The ³H terms of f⁸ with contact repulsion: a test of Hund's first rule by pair counting

Eight spin-½ fermions occupy the 14 states of one l = 3 shell, without spin–orbit coupling. With n_λ the number of pairs of orbital angular momentum λ,
H = 100 n₀ + 27 n₂ + 18 n₄ + 23 n₆,
scaled and rounded from a contact repulsion. Bound E, the lowest of the nine ³H terms, and compare it with the term that Hund's rules pick.

Bounds are rounded outwards (lower ones down, upper ones up), and the distance to Hund's term up. Gaps and percentages come from the printed numbers.

Hund's term ⁷F occurs once and contains the determinant with m = 3, …, −3 up and m = 3 down. That has n₀ = 1/7, n₁ = 24/7, n₂ = 5/7, n₃ = 8, n₄ = 9/7, n₅ = 88/7 and n₆ = 13/7, so E(⁷F) ≈ 99.43.

Minimizing ⟨H⟩ over mean n_λ ≥ 0, under conditions that every state obeys, bounds E from below. Of the 28 pairs, spin 1 makes Y = n₁ + n₃ + n₅ = S(S + 1)/2 + 3·8·6/8 = 19 triplets. L = 5 fixes X = 2 n₁ + 6 n₂ + 12 n₃ + 20 n₄ + 30 n₅ + 42 n₆ at 30 + 8·6·12 = 606. So E ≥ 162.0, at n₃ = 8, n₄ = 9 and n₅ = 11. The squares of the charge and spin multipoles of rank k ≤ 6 can't be negative: G_k = 8 + 2 Σ R_k n_λ ≥ 0 and G′_k = 24 + 2 (Σ_(λ odd) − 3 Σ_(λ even)) R_k n_λ ≥ 0, with the 6j symbol R_k = 7(−1)^λ{3 3 λ; 3 3 k}. The six holes form pairs too. In a channel of w = 2λ + 1 (singlet) or 3(2λ + 1) (triplet) states, reordering the operators counts h_λ = n_λ + w(1 − 2·8/14) ≥ 0 of them, so n₀ ≥ 1/7, n₁ ≥ 9/7, n₂ ≥ 5/7, n₃ ≥ 3, n₄ ≥ 9/7, n₅ ≥ 33/7 and n₆ ≥ 13/7. With v particles unpaired (the seniority), the quasi-spin Casimir gives n₀ = (8 − v)(8 − v)/28. The levels divide into 1 with v = 2, 3 with v = 4 and 5 with v = 6, so n₀ ≤ 9/7.

Each step imposes the violated condition that raises the bound most. Only the closest runners-up are named, and bounds come from the unrounded minima.
1. G′₄ = 24 − (198 n₀ − 11 n₁ − 99 n₂ + 11 n₃ + 97 n₄ + 17 n₅ + 9 n₆)/33 is −10.8 there. Imposing G′₄ ≥ 0 gives E ≥ 173.8, at n₁ = 7, n₄ = 73/11, n₅ = 12 and n₆ = 26/11. In its place, n₀ ≥ 1/7 would give 173.7, n₆ ≥ 13/7 would give 171.2 and G₂ (which was −13) would give 168.5.
2. Imposing n₀ ≥ 1/7 gives E ≥ 186.3, at n₀ = 1/7, n₁ ≈ 7.02, n₄ ≈ 6.34, n₅ ≈ 11.98 and n₆ ≈ 2.52. In its place, G₃ (which was −8.0) would give 176.0, n₃ ≥ 3 would give 175.4 and G′₃ (which was −4.0) would give 174.9.
3. G₃ = 8 − (6 n₀ + 3 n₁ − n₂ − 3 n₃ − n₄ + 3 n₅ − n₆)/3 is −8.33 there. Imposing G₃ ≥ 0 gives E ≥ 188.5, at n₀ = 1/7, n₁ = 47/10, n₃ = 25/6, n₄ ≈ 5.88, n₅ = 152/15 and n₆ ≈ 2.98. In its place, n₃ ≥ 3 would give 187.9.
4. Imposing n₂ ≥ 5/7 gives E ≥ 189.1, at n₀ = 1/7, n₁ = 239/70, n₂ = 5/7, n₃ = 25/6, n₄ ≈ 6.35, n₅ ≈ 11.42 and n₆ ≈ 1.79.
5. G₂ = 8 + (60 n₀ + 45 n₁ + 19 n₂ − 10 n₃ − 30 n₄ − 25 n₅ + 25 n₆)/30 is −1.90 there. Imposing G₂ ≥ 0 gives E ≥ 191.7, at n₀ = 1/7, n₁ = 107/28, n₂ = 5/7, n₃ = 25/6, n₄ = 449/77, n₅ = 925/84 and n₆ = 178/77. In its place, n₆ ≥ 13/7 would give 189.4.
Now all 19 hold. The linear program's multipliers give a certificate, in which no term after the first is negative in this sector. Using Σ n_λ = 28,
H = 14761/77 + (1799/22) h₀ + (15/22) G₃ + (92/11) h₂ + (15/11) G₂ − (203/11) (Y − 19) + (5/44) (X − 606) ≥ 14761/77.

The best ³H vector in 35 determinants, with n_λ ≈ 0.14, 3.01, 1.21, 6.58, 4.08, 9.42, 3.56, gives E ≤ 202.5. Its excess of 10.8 over 191.7 comes from the certificate's terms (multiplier times value in the unrounded state), led by (92/11)·0.499 for h₂ (39%), (15/22)·4.82 for G₃ (30%) and (15/11)·2.41 for G₂ (30%). The other 1% is rounding. The linear program (3 ms) leaves a gap of 10% of 103.1, that vector's distance to ⁷F. For O cubic in the fermion operators, O†O + OO† ≥ 0 has no three-body part. These T1 and T2 conditions (90 ms) raise the bound to 198.3 (gap 4.1%).
So 98.8 ≤ E − E(⁷F) ≤ 103.1, with the lower bound from the run with T1 and T2, whose own certificate isn't printed. The ³H terms obey Hund's first rule, as the sum rules already show.

Lower and upper bounds on the lowest term of each of these types, measured from ⁷F:
term | how many | linear program | + T1, T2 | at most
³P | 6 | 89.9 | 96.6 | 105.2
³D | 5 | 89.9 | 96.7 | 101.1
³F | 9 | 90.1 | 97.1 | 100.7
³G | 7 | 91.0 | 97.9 | 101.9
³H | 9 | 92.2 | 98.8 | 103.1
³I | 6 | 93.5 | 100.0 | 103.0
³K | 6 | 95.1 | 101.3 | 104.2
³L | 3 | 96.9 | 102.8 | 110.7
³M | 3 | 99.0 | 104.5 | 107.5